Second-order bounds on the quadrupole moment Θ_xx of borepin

Borepin, C₆H₇B, is the planar ring BH–CH–CH–CH–CH–CH–CH, numbered 1 to 7 in that order. The ring atoms lie on a circle in the yz plane, with z pointing from its centre to B1 and numbers increasing from +z towards +y, and outside bonds are radial. Its bonds, and their symmetric copies, are B1–C2 = 1.53, C2–C3 = 1.38, C3–C4 = 1.42, C4–C5 = 1.38, B–H = 1.19 and C–H = 1.09 Å. Ĥ is the Coulomb Hamiltonian of 6 π electrons (42 more are frozen) in 7 orbitals: π₁² π₂² π₃² of Hartree–Fock (RHF) in cc-pVDZ, and the 4 virtual π combinations closest to the STO-3G space. Its rounded integrals define a finite-basis problem, not the continuum one. Energies are in Eh, with totals counted from E(RHF) = −255.954 Eh. The Fock levels are π₁ −0.479 (25% each on C4 and C5), π₂ −0.373 (28% each on C3 and C6), π₃ −0.315, π₄ 0.151 (25% each on C2 and C7), π₅ 0.170 (42% on B1), π₆ 0.417 (25% each on C4 and C5) and π₇ 0.442 (41% on B1). Percentages are uncertified weights of orbitals on atoms and, below, of vectors in excitations i → a of the RHF determinant (only the largest are listed).

ψ is the lowest of 254 ¹A₁ states (in C₂v), and A is the quadrupole moment Θ_xx, ½Σq(3x² − r²) over all charges q, about the centre of nuclear charge (in ea₀²). Operators are projected on these states. Enclose ⟨A⟩ in ψ with a width quadratic in the error of the trial states φ: configuration interaction truncated by excitation rank. A sharp floor under the second level may be used. Bounds are rounded outwards. Widths are taken from the printed bounds; other table entries, intermediate steps and diagnostics use unrounded values.

As exceptions, shares of the width and ratios quoted in the text come from the printed numbers. The bound s on the sine of φ's angle to ψ is rounded up.

The one-electron matrix of A has the rounded eigenvalues 2.44, 2.989, 3.096, 3.989, 4.083, 4.44, 4.681, and the nuclei and frozen electrons add −22.146. Filling the unrounded ones from either end with 3 pairs gives A₋ = −5.1 ≤ A ≤ A₊ = 4.27. The second ¹A₁ level (46% π₃ → π₅), rounded down, is β = 0.154. A verified Cholesky factorization of Ĥ − β plus a rank-one term proves that only ψ lies below it (this step needs the whole matrix, and is not timed below). Let E and a be the means in φ, r = (Ĥ − E)φ, σ = ‖r‖ and f = (A − a)φ. By Temple and Eckart, the sine of φ's angle to ψ is at most s = σ/√(σ² + (β − E)²).

For x ⊥ φ, subtracting [Ĥ, |x⟩⟨φ| − |φ⟩⟨x|] from A leaves ⟨A⟩ unchanged since ψ is an eigenstate (the hypervirial theorem). In φ, the mean becomes a′ = a − 2⟨r, x⟩ and the spread ρ = ‖f − Kx‖, where K is Ĥ − E projected off φ. Splitting ψ along and across φ then puts ⟨A⟩ between a′ ∓ 2sρ + s²(A∓ − a′ ∓ 2σ‖x‖), and solving Kx ≈ f removes the term linear in s.

CISDTQ has E = −0.0728 and σ = 0.01138, so s = 0.01138/√(0.01138² + 0.2268²) ≈ 0.0502. It has a = −4.6029, ‖f‖ = 0.9498 and ⟨r, f⟩ = −1.08×10⁻⁵. On f, K has mean 0.64787 and root mean square 0.70367, so the best multiple is x = (0.64787/0.70367²) f = 1.31 f, with ρ = 0.9498×√(1 − (0.64787/0.70367)²) ≈ 0.371. With x minimizing ρ among m vectors f, Kf, …:
m | ms | ρ | ‖x‖ | a′ | 2sρ | lower | upper
0 | – | 0.950 | 0 | −4.6029 | 0.0952 | −4.70 | −4.48
1 | 1 | 0.371 | 1.24 | −4.6028 | 0.0372 | −4.642 | −4.543
2 | 4 | 0.218 | 1.58 | −4.6011 | 0.0218 | −4.625 | −4.556
4 | 6 | 0.0799 | 1.87 | −4.6022 | 0.00801 | −4.612 | −4.571
8 | 9 | 0.0117 | 1.99 | −4.6020 | 0.00117 | −4.605 | −4.578
16 | 13 | 8.06×10⁻⁵ | 1.99 | −4.6020 | 8.08×10⁻⁶ | −4.604 | −4.579

At m = 8 the bounds are −4.6020 − 0.00117 − 0.00251×(0.498 + 0.045) and −4.6020 + 0.00117 + 0.00251×(8.872 + 0.045). The two terms in ρ are then 8.7% of the width, against 87% at m = 0. The last x is 20% π₃ → π₅, 18% π₂ → π₄ and 8.8% π₃² → π₄², and its largest contributions to a′ − a are 0.00030 (π₁² π₂² π₃² → π₄² π₅² π₆²), 0.00020 (π₁² π₂² π₃² → π₄² π₅ π₆² π₇) and 8.4×10⁻⁵ (π₁² π₂² π₃² → π₄² π₆² π₇²).

Diagonalization gives −4.602, from which these errors are counted. Each row uses the first m within 15% of its best width, and the last column divides its width by 0.267, the distance from RHF's −4.869 to the uncertified true −4.602 (A₋ or A₊ marks a bound no better than that):
φ | dimension | σ | s | error of a | of the last a′ | width at m = 0 | m used | lower | upper | relative width
RHF | 1 | 0.233 | 0.835 | −0.27 | −0.25 | 7.6 | 0 | A₋ | 2.5 | 28
CISD | 49 | 0.0773 | 0.329 | −0.047 | −0.016 | 2.0 | 4 | −4.8 | −3.5 | 4.9
CISDT | 131 | 0.0717 | 0.306 | −0.037 | −0.013 | 1.9 | 4 | −4.8 | −3.7 | 4.1
CISDTQ | 218 | 0.0114 | 0.0502 | −0.0011 | −0.00020 | 0.22 | 8 | −4.605 | −4.578 | 0.10
CISDTQ5 | 248 | 0.0101 | 0.0445 | −0.00074 | −0.00014 | 0.19 | 8 | −4.605 | −4.583 | 0.082

For RHF the commutator gains less than 15%. From CISD to CISDTQ5, s falls 7.4-fold, the plain width 11-fold and the corrected one 59-fold. The RHF value, −4.86898, is first excluded by CISD, and the best pair of bounds proves that correlation in this space raises ⟨A⟩ by 0.264 to 0.286 ea₀². ⟨A⟩ is negative, as CISD is the first to prove. Of the uncertified shift, 0.267, changes of occupation (chiefly π₁ −0.044, π₂ −0.072, π₃ −0.093, π₄ +0.101 and π₅ +0.051) supply 0.256. The other 0.011 is off-diagonal, A_pq times the density matrix, with its largest terms from π₃–π₅ (2×0.0964×0.0311 ≈ 0.0060), π₂–π₄ (2×0.209×0.0142 ≈ 0.0059) and π₁–π₅ (2×0.136×0.00402 ≈ 0.0011).